²⁰F in the d5/2–s1/2–d3/2 shell model with a surface delta force

²⁰F is modelled as one proton and three neutrons outside an inert ¹⁶O core, in the finite basis of the orbits 0d5/2, 1s1/2 and 0d3/2 at ε = 0, 0.9 and 5.1 MeV. They interact only through the surface delta force −4πA δ(Ω₁₂), with all radial integrals set to 1 and A = 0.5 MeV for pairs of isospin 0 and 0.7 MeV for isospin 1. Bound the ground-state energy E, the lowest of 394 levels.

After allowing for any numerical error, bounds are rounded outwards (lower ones down, upper ones up). Gaps come from the printed numbers, and each set of other percentages is rounded to sum to 100%, counting any unlisted rest.

Diagonal elements of the interaction V, in MeV:
d5/2–d5/2, J = 0…5: −2.10, −0.81, −0.48, −0.46, −0.20, −0.71
d5/2–s1/2, J = 2, 3: −0.40, −1.00 (T = 0) and −0.84, 0 (T = 1)
d5/2–d3/2, J = 1…4: −1.80, −0.71, −0.37, −0.71 (T = 0) and 0, −0.24, 0, −0.80 (T = 1)
s1/2–s1/2, J = 0, 1: −0.70, −0.50
s1/2–d3/2, J = 1, 2: −1.00, −0.60 (T = 0) and 0, −0.56 (T = 1)
d3/2–d3/2, J = 0…3: −1.40, −0.60, −0.28, −0.60
Between J = 0 pairs in d5/2, s1/2, d3/2, V ≈ [−2.10, −1.21, −1.71; −1.21, −0.70, −0.99; −1.71, −0.99, −1.40].

Average over all determinants of protons (d5/2)¹, neutrons (d5/2)³. Pair counts times means of the unrounded V, isospin 0 then 1, are 1.75·(−0.642857) + 4.25·(−0.420000) for d5/2–d5/2. With Σε = 0, this centroid gives E ≤ −2.90.

H is the sum over 6 pairs of V + (ε₁ + ε₂)/3, whose lowest eigenvalues, with their (J, T), are at least −3.395 (0, 1), −2.040 (1, 0), −1.655 (2, 1) and −1.385 (3, 0). So E ≥ 6·(−3.395) ≥ −20.37. By Yang's bound one pair state holds at most 4·22/(2·24) = 11/6 pairs, so filling the multiplets gives E ≥ (11/2)·(−3.395) + (1/2)·(−2.040) ≥ −19.70.

Minimizing ⟨H⟩ over two-body density matrices that obey necessary conditions gives a lower bound. Coupled to good angular momentum, the matrix has 63 entries, with ⟨T²⟩ ≥ 2. D, Q and G require ⟨O†O⟩ ≥ 0 for O = aa, a†a† and a†a, and T1 and T2 require ⟨O†O + OO†⟩ ≥ 0 for a†a†a† and a†a†a, in blocks labelled by the rank and isospin of O. Where a row's optimum clearly violates a block not yet imposed, one is named. The last row gives up isospin averaging, to fix exactly Z = 1 valence proton.
conditions | blocks, largest size | E ≥ | gap | violated eigenvalue | time
D | 10, 5 | −20.37 | 443% | G(1, 0): −0.47 | 30 ms
DQ | 20, 5 | −20.37 | 443% | G(1, 0): −0.47 | 40 ms
DG | 22, 8 | −9.75 | 113% | T2(3/2, 1/2): −0.028 | 70 ms
DQG | 32, 8 | −9.75 | 113% | T2(3/2, 1/2): −0.028 | 80 ms
+T1 | 45, 22 | −9.75 | 113% | T2(3/2, 1/2): −0.028 | 0.2 s
+T2 | 60, 66 | −9.26 | 98% | – | 0.9 s
+sharp Z | 64, 130 | −7.48 | 42% | – | 19 s
From above, Hartree–Fock (0.1 s) gives −4.88 and diagonalization (394 states, 20 ms) gives −6.12. So −7.48 ≤ E ≤ −6.12 MeV, with the lower bound from the +sharp Z row, whose own certificate isn't printed. Gaps to that upper bound are shares of 3.22 MeV, the trial state's gain below the centroid.

In the trial state, the DQG certificate's squares make up its gap of 3.63 MeV (G 75%, D 25%). Of its 12 G blocks, these matter most. Listed, from unrounded values, are the lowest eigenvalue at the DQ optimum, the MeV lost if the block is dropped, its squares' value in the trial state, and the main transitions in its leading square.
block | eigenvalue | loss | value | transitions
(1, 0) | −0.47 | 2.7 | 0.75 | 60% d3/2→d3/2, 21% d3/2→d5/2, 9% d5/2→d5/2
(3, 0) | −0.47 | 0.70 | 1.73 | 28% d3/2→d5/2, 26% s1/2→d5/2, 25% d5/2→d5/2
(2, 0) | −0.40 | 0.044 | 0.15 | 73% d3/2→s1/2, 13% s1/2→d3/2, 9% s1/2→d5/2
(5, 0) | −0.47 | 0.0061 | 0.10 | 100% d5/2→d5/2

The orbits' occupations (uncertified), and the number of pairs in the fullest J = 0 isotriplet, with I the total spin:
optimum | d5/2 | s1/2 | d3/2 | pairs | ⟨I²⟩
DQ | 2.84 | 0.68 | 0.47 | 6.00 | −54.3
DQG | 3.10 | 0.67 | 0.22 | 1.92 | 0.1
+T1 | 3.10 | 0.67 | 0.22 | 1.92 | 0.1
+T2 | 3.06 | 0.73 | 0.20 | 1.60 | 0.1
Hartree–Fock | 3.29 | 0.65 | 0.06 | 0.36 | 14.9
diagonalization | 3.38 | 0.52 | 0.09 | 0.70 | 6.0

With ⟨H⟩ ≤ −6.11 (just above the upper bound) added, the last rung proves that the lowest state has, on average, 1.91 to 3.92 nucleons in d5/2, 0.00 to 1.91 in s1/2 and 0.00 to 0.68 in d3/2. So d5/2 holds at least 0.08 fewer than the 4 of simple filling.